Bounds along a uniform stretch of LiHeH₂⁵⁺ (line)

Two electrons move in the continuum around fixed nuclei: Li, He, H(1) and H(2) lie on a line in that order, with spacing R. In atomic units Ĥ = h₁ + h₂ + 1/r₁₂ + 12.5/R, with h = −∇²/2 − 3/r_Li − 2/r_He − 1/r_H(1) − 1/r_H(2), and the last term of Ĥ is the Coulomb energy among the centres. A third electron is also added, with its own h and repulsions. The point group is C∞v, of whose rotations about the z axis only multiples of 45° are used to sort the states. Enclose the lowest singlet, triplet, doublet and quartet at R = 0.8, 1.25 and 2.5, and the two-electron levels between those sizes.

Bounds are rounded outwards (lower ones down, upper ones up), with a²L rounded down and the tangents' coefficients up. Gaps come from the printed numbers.

Certified lower bounds on the lowest few levels of h are:

R | 1σ | 2σ | 3σ | 1π
0.8 | −8.440 | −5.888 | −3.910 | −3.857
1.25 | −6.889 | −5.179 | −3.417 | −3.193
2.5 | −5.645 | −3.811 | −2.444 | −2.277

The electrons' repulsion is positive, so filling those levels gives a lower bound, called bare. Bazley's bound restores part of the repulsion, by the Cauchy–Schwarz inequality 1/r₁₂ ≥ (Q r₁₂ Q)⁻¹ on a set Q of orbital pairs. Correlated Gaussians give the upper bound. If that lies below Bazley's bound ρ on the next level of the same symmetry (or a later one, if several are treated together), their residual, weighted by the inverse kinetic energy, gives a third lower bound (Temple and Lehmann). The lowest singlet has no node and so is totally symmetric, while for other spins the lower bounds are taken over every symmetry and Gaussians are tried in the likeliest. The leading configurations' weights are uncertified. These first tables omit the Coulomb energy among the centres, and give in brackets the gap to the upper bound as a share of the trial function's mean electron repulsion W.

R | lowest singlet found | W | bare | Bazley | ρ | best enclosure
0.8 | ¹Σ⁺ (1σ)² 97% | 1.494 | −16.880 | −15.357 (6.7%) | −13.032 | [−15.2568914, −15.2568495] (0.0028%)
1.25 | ¹Σ⁺ (1σ)² 90%, 1σ 2σ 7% | 1.299 | −13.778 | −12.360 (7.4%) | −11.028 | [−12.2640096, −12.2639433] (0.0051%)
2.5 | ¹Σ⁺ (1σ)² 95% | 1.531 | −11.290 | −9.727 (10%) | −9.034 | [−9.5693566, −9.5693351] (0.0014%)

R | lowest triplet found | W | bare | Bazley | ρ | best enclosure
0.8 | ³Σ⁺ 1σ 2σ 98% | 0.868 | −14.328 | −13.441 (1.9%) | −11.681 | [−13.424518, −13.424370] (0.017%)
1.25 | ³Σ⁺ 1σ 2σ 99% | 0.714 | −12.068 | −11.342 (1.9%) | −9.849 | [−11.3283216, −11.3282475] (0.010%)
2.5 | ³Σ⁺ 1σ 2σ over 99% | 0.407 | −9.456 | −9.045 (2.4%) | −7.728 | [−9.0351845, −9.0351640] (0.0050%)

R | lowest doublet found | W | bare | Bazley | ρ | best enclosure
0.8 | ²Σ⁺ | 3.287 | −22.768 | −19.321 (5.0%) | −17.873 | [−19.1829, −19.1578] (0.76%)
1.25 | ²Σ⁺ | 2.903 | −18.957 | −15.941 (5.7%) | −14.827 | [−15.7961, −15.7750] (0.73%)
2.5 | ²Σ⁺ | 2.364 | −15.101 | −12.716 (7.0%) | −11.579 | [−12.55187, −12.55000] (0.079%)

R | lowest quartet found | W | bare | Bazley | ρ | best enclosure
0.8 | ⁴Σ⁺ | 2.142 | −18.238 | −16.033 (2.0%) | −15.308 | [−16.033, −15.9901] (2.0%)
1.25 | ⁴Σ⁺ | 1.670 | −15.485 | −13.748 (1.9%) | −12.917 | [−13.7364, −13.7157] (1.2%)
2.5 | ⁴Σ⁺ | 0.988 | −11.900 | −10.731 (1.7%) | −10.374 | [−10.731, −10.7140] (1.7%)

R | triplet − singlet with Bazley's bounds | with the best
0.8 | [1.8158495, 1.932630] | [1.8323315, 1.8325214]
1.25 | [0.9219433, 1.0317525] | [0.9356217, 0.9357621]
2.5 | [0.5243351, 0.6918360] | [0.5341506, 0.5341926]

Scaling lengths by R turns R²Ĥ into a kinetic energy plus R times a fixed potential, so for the total energy R²E is concave. At each size a, adding the centres' unrounded energy gives totals L ≤ E ≤ U. Chords of a²L bound R²E from below, and the trial function, of kinetic energy T, gives the tangent a²T + a(U − T)R from above. U is raised by 0.0001, which covers the rounding of T for R ≥ a/2.

a | singlet [L, U] | T | a²L | tangent | halfway to the next size
0.8 | [0.3681, 0.3683] | 7.4889 | 0.2355 | 4.7929 − 5.6964R | E(1.025) ∈ [−1.58, −0.99]
1.25 | [−2.2641, −2.2638] | 6.6677 | −3.5377 | 10.4183 − 11.1643R | E(1.875) ∈ [−4.6, −2.9]
2.5 | [−4.5694, −4.5692] | 7.1715 | −28.5588 | 44.8219 − 29.3517R | —

a | triplet [L, U] | T | a²L | tangent | halfway to the next size
0.8 | [2.2004, 2.2008] | 8.1037 | 1.4082 | 5.1864 − 4.7223R | E(1.025) ∈ [−0.32, 0.32]
1.25 | [−1.3284, −1.3281] | 7.2256 | −2.0757 | 11.2900 − 10.6921R | E(1.875) ∈ [−3.9, −2.4]
2.5 | [−4.0352, −4.0350] | 6.5201 | −25.2200 | 40.7507 − 26.3877R | —